3-state Potts chain, with J₁, J₂, J₃ and J₄

Each site of an infinite chain has a colour s, which is a, b or c. The energy is the sum over i of w = J₁δ(sᵢ₋₁, sᵢ) + J₂δ(sᵢ₋₂, sᵢ) + J₃δ(sᵢ₋₃, sᵢ) + J₄δ(sᵢ₋₄, sᵢ). Bound the least energy per site, E₀, over all sequences, for (J₁, J₂, J₃, J₄) = (3, −2, 7, 6), (3, 1, 2, 5), (1, −2, −1, 3) and (−3, −3, 3, 5).

The colours are equivalent, so after each step they are renamed in order of first appearance in the state. A sequence is a walk v → v′ on 14 states, the last four symbols, and w(x) is the cost of appending x. For any function u, u(v′) − u(v) telescopes, so E₀ ≥ min [w + u(v′) − u(v)] over all steps. Any cycle's mean cost is an upper bound, and the best u reaches the minimum mean cycle.

For (3, −2, 7, 6), no step is cheaper than appending b to aaba, so E₀ ≥ −2. Let fₖ(v) = min [w + fₖ₋₁(v′)], with f₀ = 0, be the least cost of k steps from v.

v | w(a) | w(b) | w(c) | f₁ | f₂ | f₃ | f₄ | f₅
aaaa | 14 | 0 | 0 | 0 | 0 | −2 | −4 | −4
aaab | 11 | 3 | 0 | 0 | −2 | −4 | −4 | −1
aaba | 16 | −2 | 0 | −2 | −2 | 1 | 0 | 0
aabb | 13 | 1 | 0 | 0 | 1 | 1 | −1 | −3
aabc | 13 | −2 | 3 | −2 | −4 | −4 | −1 | −2
abaa | 7 | 7 | 0 | 0 | 3 | 3 | 2 | 2
abab | 4 | 10 | 0 | 0 | 3 | 2 | 2 | 3
abac | 4 | 7 | 3 | 3 | 2 | 2 | 3 | 2
abba | 9 | 5 | 0 | 0 | −2 | −4 | −4 | −1
abbb | 6 | 8 | 0 | 0 | 0 | −2 | −4 | −4
abbc | 6 | 5 | 3 | 3 | 3 | 2 | 2 | 2
abca | 9 | 7 | −2 | −2 | −4 | −4 | −1 | −2
abcb | 6 | 10 | −2 | −2 | −2 | 1 | 0 | 0
abcc | 6 | 7 | 1 | 1 | 1 | 1 | −1 | −3

Cutting the walk into free pieces of k steps gives E₀ ≥ min fₖ/k = −2, −2, −4/3, −1, −4/5. Karp's algorithm finds the cycle (aaabcbc), which gives E₀ ≤ 0, leaving gaps of 14%, 14%, 9.5%, 7.1%, 5.7%. Gaps are relative to the full range of the energy per site, from the minimum to the maximum mean cycle, 14. Take u = min [fₖ] over k = 0 to 5. Then no excess Δ = w + u(v′) − u(v) is negative:

v | u | Δ(a) | Δ(b) | Δ(c)
aaaa | −4 | 14 | 0 | 0
aaab | −4 | 13 | 4 | 0
aaba | −2 | 18 | 0 | 2
aabb | −3 | 12 | 0 | 3
aabc | −4 | 13 | 0 | 4
abaa | 0 | 3 | 3 | 0
abab | 0 | 4 | 10 | 0
abac | 0 | 2 | 3 | 0
abba | −4 | 10 | 7 | 0
abbb | −4 | 6 | 8 | 0
abbc | 0 | 2 | 3 | 0
abca | −4 | 10 | 7 | 0
abcb | −2 | 8 | 12 | 0
abcc | −3 | 9 | 6 | 0

Δ vanishes along aabc → abcb → abab → abac → abcc → abbb → aaab → aabc, which repeats (aaabcbc), so E₀ = (2J₁ + 3J₂)/7 = 0. No other cycle ties. Now vary J₂ alone. As E₀ is concave, certificates at the crossings and limits (not shown) prove the whole table.

a ground state | E₀ | range
(ab) | 6 + J₂ | J₂ ≤ −12
(ababcbcac) | (6 + 2J₂)/3 | −12 ≤ J₂ ≤ −24/5
(aaabcbc) | (6 + 3J₂)/7 | −24/5 ≤ J₂ ≤ 3/2
(aabbcc) | 3/2 | J₂ ≥ 3/2

For (3, 1, 2, 5), no step is cheaper than appending b to aaaa, so E₀ ≥ 0.

v | w(a) | w(b) | w(c) | f₁ | f₂ | f₃ | f₄ | f₅
aaaa | 11 | 0 | 0 | 0 | 0 | 1 | 2 | 2
aaab | 8 | 3 | 0 | 0 | 1 | 2 | 2 | 4
aaba | 10 | 1 | 0 | 0 | 1 | 3 | 4 | 4
aabb | 7 | 4 | 0 | 0 | 3 | 3 | 4 | 6
aabc | 7 | 1 | 3 | 1 | 2 | 2 | 4 | 5
abaa | 9 | 2 | 0 | 0 | 2 | 3 | 4 | 4
abab | 6 | 5 | 0 | 0 | 2 | 3 | 4 | 4
abac | 6 | 2 | 3 | 2 | 3 | 4 | 4 | 6
abba | 8 | 3 | 0 | 0 | 1 | 2 | 2 | 4
abbb | 5 | 6 | 0 | 0 | 0 | 1 | 2 | 2
abbc | 5 | 3 | 3 | 3 | 3 | 4 | 6 | 7
abca | 8 | 2 | 1 | 1 | 2 | 2 | 4 | 5
abcb | 5 | 5 | 1 | 1 | 1 | 3 | 4 | 5
abcc | 5 | 2 | 4 | 2 | 2 | 3 | 4 | 4

So E₀ ≥ min fₖ/k = 0, 0, 1/3, 1/2, 2/5. Karp's algorithm finds the cycle (ababcacabcbc), which gives E₀ ≤ 1, leaving gaps of 10%, 10%, 6.7%, 5.0%, 6.0%. Gaps are relative to the full range, 10. Take u = min [fₖ − k] over k = 0 to 5. Then no excess Δ = w + u(v′) − u(v) − 1 is negative:

v | u | Δ(a) | Δ(b) | Δ(c)
aaaa | −3 | 10 | 0 | 0
aaab | −2 | 8 | 3 | 0
aaba | −1 | 9 | 0 | 0
aabb | −1 | 5 | 1 | 0
aabc | −1 | 6 | 0 | 2
abaa | −1 | 6 | 0 | 0
abab | −1 | 5 | 4 | 0
abac | 0 | 4 | 0 | 1
abba | −2 | 8 | 3 | 0
abbb | −3 | 5 | 5 | 0
abbc | 0 | 3 | 1 | 1
abca | −1 | 7 | 1 | 0
abcb | −1 | 5 | 4 | 0
abcc | −1 | 5 | 0 | 1

Δ vanishes along abac → abca → abcb → abab → abac, which repeats (ababcacabcbc), so E₀ = (2J₂ + J₃)/4 = 1. No other cycle ties. Now vary J₂ alone.

a ground state | E₀ | range
(ab) | 5 + J₂ | J₂ ≤ −10
(ababcbcac) | (5 + 2J₂)/3 | −10 ≤ J₂ ≤ −7
(ababcacabcbc) | (1 + J₂)/2 | −7 ≤ J₂ ≤ 2
(aabbcc) | 3/2 | J₂ ≥ 2

For (1, −2, −1, 3), no step is cheaper than appending b to abba, so E₀ ≥ −2 − 1 = −3.

v | w(a) | w(b) | w(c) | f₁ | f₂ | f₃ | f₄
aaaa | 1 | 0 | 0 | 0 | 0 | −2 | −4
aaab | 0 | 1 | 0 | 0 | −2 | −4 | −4
aaba | 3 | −2 | 0 | −2 | −2 | −3 | −6
aabb | 2 | −1 | 0 | −1 | −3 | −5 | −5
aabc | 2 | −2 | 1 | −2 | −4 | −4 | −6
abaa | 2 | −1 | 0 | −1 | −4 | −6 | −6
abab | 1 | 0 | 0 | 0 | −1 | −4 | −6
abac | 1 | −1 | 1 | −1 | −3 | −5 | −6
abba | 4 | −3 | 0 | −3 | −5 | −5 | −6
abbb | 3 | −2 | 0 | −2 | −2 | −2 | −4
abbc | 3 | −3 | 1 | −3 | −5 | −5 | −6
abca | 4 | −1 | −2 | −2 | −4 | −5 | −6
abcb | 3 | 0 | −2 | −2 | −2 | −4 | −6
abcc | 3 | −1 | −1 | −1 | −4 | −6 | −6

So E₀ ≥ min fₖ/k = −3, −5/2, −2, −3/2. Karp's algorithm finds the cycle (aababbab), which gives E₀ ≤ −3/2, leaving gaps of 33%, 22%, 11%, 0. Gaps are relative to the full range, 9/2. Take u = min [fₖ + (3/2)k] over k = 0 to 4. Then no excess Δ = w + u(v′) − u(v) + 3/2 is negative:

v | u | Δ(a) | Δ(b) | Δ(c)
aaaa | 0 | 5/2 | 3/2 | 3/2
aaab | 0 | 1 | 2 | 1/2
aaba | −1/2 | 7/2 | 0 | 3/2
aabb | −1/2 | 2 | 1/2 | 0
aabc | −1 | 7/2 | 0 | 2
abaa | −3/2 | 9/2 | 0 | 1
abab | 0 | 5/2 | 0 | 1
abac | −1/2 | 5/2 | 0 | 3/2
abba | −2 | 7 | 0 | 5/2
abbb | −1/2 | 5 | 0 | 2
abbc | −2 | 11/2 | 0 | 4
abca | −1 | 5 | 1/2 | 0
abcb | −1/2 | 9/2 | 1/2 | 0
abcc | −3/2 | 4 | 0 | 3/2

Δ vanishes along abab → abaa → abba → aaba → abab, which repeats (aababbab), so E₀ = (J₁ + 2J₂ + 3J₃)/4 = −3/2. No other cycle ties. Now vary J₃ alone.

a ground state | E₀ | range
(abc) | J₃ | J₃ ≤ −3
(aababbab) | (3J₃ − 3)/4 | −3 ≤ J₃ ≤ −1/2
(ababcacabcbc) | (J₃ − 4)/4 | −1/2 ≤ J₃ ≤ 12/7
(aaabcbc) | −4/7 | J₃ ≥ 12/7

For (−3, −3, 3, 5), no step is cheaper than appending b to aabb, so E₀ ≥ −3 − 3 = −6.

v | w(a) | w(b) | w(c) | f₁ | f₂ | f₃ | f₄
aaaa | 2 | 0 | 0 | 0 | −3 | −9 | −12
aaab | 5 | −3 | 0 | −3 | −9 | −12 | −12
aaba | 5 | −3 | 0 | −3 | −3 | −9 | −12
aabb | 8 | −6 | 0 | −6 | −9 | −9 | −15
aabc | 8 | −3 | −3 | −3 | −9 | −12 | −12
abaa | −1 | 3 | 0 | −1 | −4 | −9 | −12
abab | 2 | 0 | 0 | 0 | −3 | −9 | −12
abac | 2 | 3 | −3 | −3 | −9 | −12 | −12
abba | 2 | 0 | 0 | 0 | −4 | −9 | −12
abbb | 5 | −3 | 0 | −3 | −3 | −9 | −12
abbc | 5 | 0 | −3 | −3 | −9 | −12 | −12
abca | 2 | 3 | −3 | −3 | −6 | −7 | −9
abcb | 5 | 0 | −3 | −3 | −3 | −6 | −12
abcc | 5 | 3 | −6 | −6 | −9 | −9 | −15

So E₀ ≥ min fₖ/k = −6, −9/2, −4, −15/4. Karp's algorithm finds the cycle (aaabbbccc), which gives E₀ ≤ −3, leaving gaps of 38%, 19%, 13%, 9.4%. Gaps are relative to the full range, 8. Take u = min [fₖ + 3k] over k = 0 to 4. Then no excess Δ = w + u(v′) − u(v) + 3 is negative:

v | u | Δ(a) | Δ(b) | Δ(c)
aaaa | 0 | 5 | 0 | 0
aaab | −3 | 11 | 0 | 3
aaba | 0 | 8 | 0 | 0
aabb | −3 | 14 | 0 | 3
aabc | −3 | 14 | 3 | 0
abaa | 0 | 2 | 6 | 0
abab | 0 | 5 | 3 | 0
abac | −3 | 8 | 9 | 0
abba | 0 | 2 | 3 | 0
abbb | 0 | 5 | 0 | 0
abbc | −3 | 8 | 6 | 0
abca | 0 | 2 | 6 | 0
abcb | 0 | 5 | 3 | 0
abcc | −3 | 8 | 9 | 0

Δ vanishes along aaab → aabb → abbb → aaab, which repeats (aaabbbccc), so E₀ = (2J₁ + J₂)/3 = −3. Other cycles, such as (aaaabbbb), have no excess either. In all, 6 steps on 4 states lie on such cycles. The largest eigenvalue of their adjacency matrix is the root 1.3532 of x³ − x² + x − 2, whose logarithm, 0.302, is the residual entropy per site. Now vary J₃ alone.

a ground state | E₀ | range
(a) | J₃ − 1 | J₃ ≤ −5
(aababbab) | (3J₃ − 9)/4 | −5 ≤ J₃ ≤ −3
(aaaabbbb) | (J₃ − 15)/4 | −3 ≤ J₃ ≤ 3
(aaabbbccc) | −3 | J₃ ≥ 3